Extinction rate of a population with threshold infection and death by isolation

Each site of an infinite chain is empty (0) or holds a particle (1). Strings of adjacent sites change as follows:
1 → 0 at rate 1
100 → 110, 001 → 011 and 101 → 111 at rate 0.75 each
010 → 000 at rate 1.5
Bound the gap α above the empty state: the supremum of the rates at which the mean particle number decays exponentially from every finite start.

Bounds are rounded outwards (lower ones down, upper ones up). Percentages come from the printed bounds.

Let [w] count the occurrences of a pattern w, with * for any site, and let a prime denote the expected rate of change. Empty sites can be eliminated, as in [10] = [1] − [11]. Then
[1]′ = −[1] + 1.5[11] − 0.75[1*1] − 0.75[111]
[11]′ = 1.5[1] − 3.5[11]
[1*1]′ = 1.5[11] − 5[1*1] + 1.5[111] + 1.5[1**1] − 1.5[1111]
[111]′ = 1.5[11] + 0.75[1*1] − 5.25[111]

Lower bounds. These equations need not close. It is enough to find a combination F, at least a multiple of the particle number, with F′ ≤ −γF in every finite configuration; then α ≥ γ.
- F = [1] has F′ = −[1] + 1.5[11] − 0.75[1*1] − 0.75[111]. On the configurations 1, 11, 101, 111, 1001, 1011, 1101, 1111, −F′/F is 1.00, 0.25, 1.38, 0.50, 1.00, 0.75, 0.75, 0.63. In general −F′ − 0.25F = 0.75[010] + 0.75[101] + 0.75[111] ≥ 0, so α ≥ 0.25.
- F = 5[1] + 2[11] has F′ = −2[1] + 0.5[11] − 3.75[1*1] − 3.75[111]. On the configurations 1, 11, 101, 111, 1001, 1011, 1101, 1111, −F′/F is 0.40, 0.29, 0.78, 0.66, 0.40, 0.54, 0.54, 0.83. In general −F′ − 0.29F = 0.01[1] + 0.54[010] + 3.75[101] + 6.96[111] ≥ 0, so α ≥ 0.29.
- F = 30[1] + 9[11] − 6[1*1] − 7[111] = 24[1] + 2[11] + 6[001] + 13[011] has F′ = −16.5[1] − 6[11] + 2.25[1*1] + 5.25[111] − 9[1**1] + 9[1111]. On the configurations 1, 11, 101, 111, 1001, 1011, 1101, 1111, −F′/F is 0.55, 0.57, 0.57, 0.57, 0.70, 0.67, 0.67, 0.57. In general −F′ − 0.55F = 0.7[11] + 0.35[011] + 1.05[101] + 9[1001] + 9[1011] + 9[1101] ≥ 0, so α ≥ 0.55.

Upper bounds. Ending the process once its particles span more than 3 sites only speeds the decay. The shapes 1, 11, 101, 111 then have the generator G = [[−4,1.5,0,0], [2,−3.5,0,1.5], [5,0,−7.25,0.75], [0,2,1,−4.5]]. The vector f = (12, 22, 12, 17) has −Gf = (15, 27.5, 14.25, 20.5) ≤ 1.25f, so α ≤ 1.25. Widths 2, 4, 6, 9, 12 with f optimized give 2.00, 0.912, 0.682, 0.605, 0.5910 (the last in 4 s).

An F with F′ ≥ −γF likewise gives α ≤ γ. Linear programs over the patterns up to each length, verified in integers, give:
length | α ≥ | α ≤ | seconds
1 | 0.250 | 1.75 | 0.2
2 | 0.297 | 1.25 | 0.2
3 | 0.565 | 0.795 | 0.2
4 | 0.580 | 0.695 | 0.3
5 | 0.5860 | 0.643 | 0.3
6 | 0.5873 | 0.618 | 0.7
8 | 0.5877 | 0.5967 | 9.7

So 0.5877 ≤ α ≤ 0.5910, a width of 0.56% of the upper bound. Counts of single sites reach 42% of the upper bound.